Onsager's bound for Cf²⁺

In atomic units and in the continuum, 96 electrons around a fixed charge 98 have H = Σ (pᵢ²/2 − 98/rᵢ) + Σ 1/rᵢⱼ, with 4560 pairs. Bound the lowest energy E.

Final and intermediate bounds are rounded outwards (lower ones down, upper ones up), with their coefficients rounded in the safe direction. Gaps and percentages come from the printed numbers.

1. Bare shells. The repulsion is positive and can be dropped. The levels −4802/n², with 2n² places each, fill as 2, 8, 18, 32, 36, so E ≥ −4802·(2 + 8/4 + 18/9 + 32/16 + 36/25) ≥ −45340.

2. Screened shells. Let v = δ/(e^(δr) − 1). Lowering the centrifugal 1/r² to v² + δv makes −98v solvable (Eckart), with levels −(98/n − nδ/2)²/2 for all ℓ < n. Once n²δ ≥ 196 a level counts as 0, which is higher. Their filled sum is at least
S = −(98 − δ/2)² − 4(49 − δ)² − 9(98/3 − 3δ/2)² − 16(49/2 − 2δ)² = −38416 + 2940δ − 177δ²/2, if δ ≥ 7.84, which unbinds n = 5 and leaves 36 of the 96 at zero energy.
A cloud with potential Q(1/r − v) turns p²/2 − 98/r into Q/98 of the screened operator plus 1 − Q/98 of the bare one, and each is filled separately.

3. Onsager's inequality. The kernel (1 − e^(−μr))/r < 1/r is positive definite, and completing its square about a potential u(r)/r with u(0) = 0 gives Σ 1/rᵢⱼ ≥ Σ u(rᵢ)/rᵢ − ½∫(u′² + u″²/μ²)dr − 48μ. For u = Q(1 − rv) the integral term is Q²(δ + δ³/(5μ²))(15 − π²)/36, and (15 − π²)/36 < 1/7. The best μ/δ is near (Q²/840)^(1/3). Here and below, the rows show the best Q from a scan of integers, and a few others.
Q = 48, μ = 1.4δ: E ≥ (24/49)S − (25/49)·45340 − (2304/7 + 2304/(35·1.4²) + 96·1.4/2)δ ≥ −41950 + 1010δ − 43.35δ², at least −36080 for δ = 12.
Q = 72, μ = 1.8δ: E ≥ (36/49)S − (13/49)·45340 − (5184/7 + 5184/(35·1.8²) + 96·1.8/2)δ ≥ −40260 + 1287δ − 65.03δ², at least −33900 for δ = 9.9.
Q = 96, μ = 2.2δ: E ≥ (48/49)S − (1/49)·45340 − (9216/7 + 9216/(35·2.2²) + 96·2.2/2)δ ≥ −38560 + 1403δ − 86.70δ², at least −32890 for δ = 8.1.
Q = 98, μ = 2.3δ: E ≥ S − (9604/7 + 9604/(35·2.3²) + 96·2.3/2)δ ≥ −38420 + 1405δ − 88.5δ², at least −32850 for δ = 7.9.

4. A trial state. For this bound, take the filling 1s² 2p⁶ 2s² 3d¹⁰ 3s² 3p⁶ 4f¹⁴ 4s² 4p⁶ 4d¹⁰ 5g¹⁸ 5s² 5p⁶ 5d¹⁰, which needn't be the atom's own. Average over determinants and drop exchange. By Newton's theorem each pair repels by at most ⟨1/r⟩ of its later member, so each subshell sees a point charge Z* and can be hydrogenic. Within a nodeless one there is a further factor 1 − C(4n, 2n)/16ⁿ, at most 5/8 for 1s, 0.73 for 2p, 0.78 for 3d, 0.81 for 4f and 0.83 for 5g. Some combination of hydrogenic 3d, 4d and 5d is orthogonal to the 3d and 4d already chosen, and serves as 5d with energy at most −Z*²/50; likewise for 2s, 3s, 3p, 4s, 4p, 4d, 5s and 5p.
1s²: Z* = 98 − 5/16 = 97.6875, energy −2·97.6875²/2 ≤ −9542
2p⁶: Z* = 98 − 2 − 2.5·0.73 = 94.175, energy −6·94.175²/8 ≤ −6651
2s²: Z* = 98 − 8 − 0.5 = 89.5, energy −2·89.5²/8 ≤ −2002
3d¹⁰: Z* = 98 − 10 − 4.5·0.78 = 84.49, energy −10·84.49²/18 ≤ −3965
3s²: Z* = 98 − 20 − 0.5 = 77.5, energy −2·77.5²/18 ≤ −667
3p⁶: Z* = 98 − 22 − 2.5 = 73.5, energy −6·73.5²/18 ≤ −1800
4f¹⁴: Z* = 98 − 28 − 6.5·0.81 = 64.735, energy −14·64.735²/32 ≤ −1833
4s²: Z* = 98 − 42 − 0.5 = 55.5, energy −2·55.5²/32 ≤ −192
4p⁶: Z* = 98 − 44 − 2.5 = 51.5, energy −6·51.5²/32 ≤ −497
4d¹⁰: Z* = 98 − 50 − 4.5 = 43.5, energy −10·43.5²/32 ≤ −591
5g¹⁸: Z* = 98 − 60 − 8.5·0.83 = 30.945, energy −18·30.945²/50 ≤ −344
5s²: Z* = 98 − 78 − 0.5 = 19.5, energy −2·19.5²/50 ≤ −15
5p⁶: Z* = 98 − 80 − 2.5 = 15.5, energy −6·15.5²/50 ≤ −28
5d¹⁰: Z* = 98 − 86 − 4.5 = 7.5, energy −10·7.5²/50 ≤ −11
The sum is −28138, and rounding up, E ≤ −28130.

Result: −32850 ≤ E ≤ −28130. Relative to the trial state's total binding, 28130, the gaps are 61.2% (no repulsion) and 16.8% (Onsager). Screening with Q = 98 closes 72.6% of the first gap.

Uncertified slack: at Q = 98 and δ = 7.9 the true one-particle levels are 1s² −4423, 2s² −845, 2p⁶ −839, 3s² −217, 3p⁶ −212, 3d¹⁰ −202, 4s² −38, 4p⁶ −34, 4d¹⁰ −25, 4f¹⁴ −12, with 36 left near zero. They sum to about −19994, against S ≈ −20713, so step 2 loses 719. A numerical mean field with exchange gives −29817, which is 1687 below the trial bound. That leaves 2314 of the gap 4720 to Onsager's step and that estimate's own error.

Second case. Onsager's bound for Nh¹⁷⁺. 96 electrons around a fixed charge 113 have H = Σ (pᵢ²/2 − 113/rᵢ) + Σ 1/rᵢⱼ, with 4560 pairs.

1. Bare shells. The levels −12769/(2n²), with 2n² places each, fill as 2, 8, 18, 32, 36, so E ≥ −(12769/2)·(2 + 8/4 + 18/9 + 32/16 + 36/25) ≥ −60270.

2. Screened shells. Their filled sum is at least
S = −(113 − δ/2)² − 4(113/2 − δ)² − 9(113/3 − 3δ/2)² − 16(113/4 − 2δ)² − 18(22.6 − 5δ/2)² = −60269.68 + 5424δ − 201δ².

3. Onsager's inequality. The kernel (1 − e^(−μr))/r < 1/r is positive definite, and completing its square about a potential u(r)/r with u(0) = 0 gives Σ 1/rᵢⱼ ≥ Σ u(rᵢ)/rᵢ − ½∫(u′² + u″²/μ²)dr − 48μ. The best μ/δ is near (Q²/840)^(1/3).
Q = 48, μ = 1.4δ: E ≥ (48/113)S − (65/113)·60270 − (2304/7 + 2304/(35·1.4²) + 96·1.4/2)δ ≥ −60270 + 1874δ − 85.39δ², at least −49990 for δ = 11.
Q = 72, μ = 1.8δ: E ≥ (72/113)S − (41/113)·60270 − (5184/7 + 5184/(35·1.8²) + 96·1.8/2)δ ≥ −60270 + 2583δ − 128.1δ², at least −47250 for δ = 10.
Q = 96, μ = 2.2δ: E ≥ (96/113)S − (17/113)·60270 − (9216/7 + 9216/(35·2.2²) + 96·2.2/2)δ ≥ −60270 + 3131δ − 170.8δ², at least −45930 for δ = 9.2.
Q = 110, μ = 2.4δ: E ≥ (110/113)S − (3/113)·60270 − (12100/7 + 12100/(35·2.4²) + 96·2.4/2)δ ≥ −60270 + 3376δ − 195.7δ², at least −45720 for δ = 8.6.

4. A trial state.
1s²: Z* = 113 − 5/16 = 112.6875, energy −2·112.6875²/2 ≤ −12698
2p⁶: Z* = 113 − 2 − 2.5·0.73 = 109.175, energy −6·109.175²/8 ≤ −8939
2s²: Z* = 113 − 8 − 0.5 = 104.5, energy −2·104.5²/8 ≤ −2730
3d¹⁰: Z* = 113 − 10 − 4.5·0.78 = 99.49, energy −10·99.49²/18 ≤ −5499
3s²: Z* = 113 − 20 − 0.5 = 92.5, energy −2·92.5²/18 ≤ −950
3p⁶: Z* = 113 − 22 − 2.5 = 88.5, energy −6·88.5²/18 ≤ −2610
4f¹⁴: Z* = 113 − 28 − 6.5·0.81 = 79.735, energy −14·79.735²/32 ≤ −2781
4s²: Z* = 113 − 42 − 0.5 = 70.5, energy −2·70.5²/32 ≤ −310
4p⁶: Z* = 113 − 44 − 2.5 = 66.5, energy −6·66.5²/32 ≤ −829
4d¹⁰: Z* = 113 − 50 − 4.5 = 58.5, energy −10·58.5²/32 ≤ −1069
5g¹⁸: Z* = 113 − 60 − 8.5·0.83 = 45.945, energy −18·45.945²/50 ≤ −759
5s²: Z* = 113 − 78 − 0.5 = 34.5, energy −2·34.5²/50 ≤ −47
5p⁶: Z* = 113 − 80 − 2.5 = 30.5, energy −6·30.5²/50 ≤ −111
5d¹⁰: Z* = 113 − 86 − 4.5 = 22.5, energy −10·22.5²/50 ≤ −101
The sum is −39433, and rounding up, E ≤ −39430.

Result: −45720 ≤ E ≤ −39430. Relative to the trial state's total binding, 39430, the gaps are 52.9% (no repulsion) and 16.0% (Onsager). Screening with Q = 110 closes 69.8% of the first gap.

Uncertified slack: at Q = 110 and δ = 8.6 the true one-particle levels are 1s² −5921, 2s² −1159, 2p⁶ −1153, 3s² −317, 3p⁶ −312, 3d¹⁰ −300, 4s² −70, 4p⁶ −65, 4d¹⁰ −55, 4f¹⁴ −39, 5s² −5.1, 5p⁶ −2.9, 6s² −0.99, 6p⁶ −0.72, 5d¹⁰ −0.52, 7s² −0.45, 7p⁶ −0.36, 6d² −0.30. They sum to about −28253, against (110/113)S − (3/113)·60270 ≈ −29333, so step 2 loses 1080. A numerical mean field with exchange gives −41723, which is 2293 below the trial bound. That leaves 2917 of the gap 6290 to Onsager's step and that estimate's own error.